Band minimum with Rashba spin–orbit coupling, in a square lattice with plane group p4

A spin-½ particle in the infinite plane has H = p² + 0.5 p₁σy − 0.5 p₂σx + V, where p₁ and p₂ are the components of −i∇ along ∇x and across it (on the side of ∇y), and

V = C₁ − 0.8 C₂
C₁ = cos 2x + cos 2y
C₂ = cos(2x − y) + cos(x + 2y)

Lengths are in units of a/2π and energies of (2πħ/a)²/2m, for a square of side a. Reciprocal vectors G = (h, j) have integer entries, and |G|² = h² + j². Bound its least energy E₁ over all Bloch vectors.

Bounds are rounded outwards (lower ones down, upper ones up), and squared distances are rounded up. Percentages come from the printed numbers.

Term by term V ≥ −(1×2 + 0.8×2) = −3.6, and subdividing the cell proves V ≥ v = −2.68. First bound E₀, the least energy of p² + V, whose eigenfunction is positive and so fully symmetric.

function | t = p² | mean square
f₁ = 1 | 0 | 1
f₂ = cos x + cos y | 1 | 1
f₃ = cos 2x + cos 2y | 4 | 1
f₄ = cos(2x + y) + cos(x − 2y) | 5 | 1
f₅ = cos(2x − y) + cos(x + 2y) | 5 | 1
f₆ = cos 2x cos 2y | 8 | 1/4
f₇ = cos(3x + 2y) + cos(2x − 3y) | 13 | 1
f₈ = cos 4x + cos 4y | 16 | 1
f₉ = cos(4x − y) + cos(x + 4y) | 17 | 1

C₁f₁ = f₃
C₂f₁ = f₅
Vf₁ = f₃ − 0.8 f₅
C₁f₃ = f₁ + 2 f₆ + (1/2) f₈
C₂f₃ = (1/2) f₂ + (1/2) f₄ + (1/2) f₇ + (1/2) f₉
Vf₃ = f₁ − 0.4 f₂ − 0.4 f₄ + 2 f₆ − 0.4 f₇ + 0.5 f₈ − 0.4 f₉

Orthogonal to f₁ and f₃, p² + V ≥ t + v ≥ 1 − 2.68 = −1.68. So E = −1.714 is a lower bound if the Schur complement of p² + V − E on f₁ and f₃ is nonnegative. Each other function lowers that by at most the product of its couplings over t + v − E, which leaves [[a, b], [b, c]], with
a = 1.714 − 0.64/4.034 ≥ 1.5553
c = 5.714 − 0.16/0.034 − 0.16/4.034 − 1/7.034 − 0.16/12.034 − 0.25/15.034 − 0.16/16.034 ≥ 0.7863
b = 1
As a > 0 and ac ≥ b², E₀ ≥ −1.714. From above, f₁ + u f₃ has energy (2 u + 4 u²)/(1 + u²), and u = −0.24 gives E₀ ≤ −0.236. More functions give −0.37896 ≤ E₀ ≤ −0.37895.

Without V the least energy is min [p² − 0.5 |p|] = −0.0625, so E₁ ≥ −2.7425. Multiplying the minimizing spinor plane wave by that eigenfunction gives E₁ ≤ E₀ − 0.0625 ≤ −0.4414. Completing squares, H = (p₁ + 0.25σy)² + (p₂ − 0.25σx)² − 0.125 + V. A gauge field, even a matrix one, can't bring the kinetic energy below that of the spinor's modulus, so this diamagnetic inequality gives E₁ ≥ E₀ − 0.125 ≥ −0.5040. Or give a share s of p² to the spin terms and the rest to V, and add the two parts' least energies. These rows include the best of s = 0.1, 0.2, …, 0.9:

s | spin part ≥ | lattice part ≥ | E₁ ≥
0.1 | −0.6250 | −0.4196 | −1.0446
0.3 | −0.2084 | −0.5309 | −0.7393
0.5 | −0.1250 | −0.7097 | −0.8347

V's symmetries, with the spin turned to match, and time reversal leave 1/4 of the zone, a triangle with corners Γ = (0, 0), M = (1/2, 1/2) and M′ = (1/2, −1/2). Keep 218 spinor waves, and use H ≥ p² − 0.5 |p| − 2.68 on the rest, with |p| ≥ |G| − max |k|, in a Schur complement at energy 0.5, to get a lower matrix. Cut the domain into cells, and let μ be the lower matrix's least eigenvalue at k, which is at most the lowest band there. For any point c, μ − |k − c|² is concave in k, so its least value at the corners bounds the whole cell. With rounded entries, eight triangles give E₁ ≥ −0.4670:

corners | μ there | c | squared distance to c | least difference
Γ, (1/8, 1/8), (1/4, 0) | −0.4048, −0.4494, −0.4532 | (0.2, 0.05) | 0.0425, 0.0113, 0.0050 | −0.4607
Γ, (1/4, 0), (1/8, −1/8) | −0.4048, −0.4532, −0.4494 | (0.2, −0.05) | 0.0425, 0.0050, 0.0113 | −0.4607
(1/8, −1/8), (1/4, 0), (1/4, −1/4) | −0.4494, −0.4532, −0.4465 | (0.25, −0.11) | 0.0159, 0.0121, 0.0196 | −0.4661
(1/8, 1/8), (1/4, 1/4), (1/4, 0) | −0.4494, −0.4465, −0.4532 | (0.25, 0.11) | 0.0159, 0.0196, 0.0121 | −0.4661
(1/4, −1/4), (1/2, 0), M′ | −0.4465, −0.4037, −0.3275 | (0.34, −0.17) | 0.0145, 0.0545, 0.1345 | −0.4620
(1/4, 0), (1/4, 1/4), (1/2, 0) | −0.4532, −0.4465, −0.4037 | (0.28, 0.11) | 0.0130, 0.0205, 0.0605 | −0.4670
(1/4, 0), (1/2, 0), (1/4, −1/4) | −0.4532, −0.4037, −0.4465 | (0.28, −0.11) | 0.0130, 0.0605, 0.0205 | −0.4670
(1/4, 1/4), M, (1/2, 0) | −0.4465, −0.3275, −0.4037 | (0.34, 0.17) | 0.0145, 0.1345, 0.0545 | −0.4620

Ritz's value at (3/16, 11/64), found by the bisection below, gives E₁ ≤ −0.454005. The slack is the distance to the best upper bound, as a share of E₀ − E₁ ≈ 0.0751. Now bisect the worst cell repeatedly, each half keeping its parent's bound if that is better. Here the corner values and distances aren't rounded.

method | E₁ ≥ | slack | time
diamagnetic | −0.5040 | 67% | –
sharing, s = 0.3 | −0.7393 | 380% | –
one triangle | −0.5835 | 172% | 39 ms
eight triangles | −0.4663 | 16% | 0.4 s
30 triangles | −0.4567 | 3.6% | 1.6 s
120 triangles | −0.454038 | 0.044% | 7.1 s

So −0.454038 ≤ E₁ ≤ −0.454005. At Γ the band is at least −0.4048, so the minimum isn't there. The spin terms gain between 1.20 and 1.21 times what they do without V. At other couplings:

spin–orbit terms times | E₀ − E₁ | without V | a near-best k
0.5 | [0.0186, 0.0187] | 0.0156 | (0.09, 0.09)
1 | [0.0750, 0.0751] | 0.0625 | (0.19, 0.17)
1.5 | [0.1711, 0.1712] | 0.1406 | (0.29, 0.26)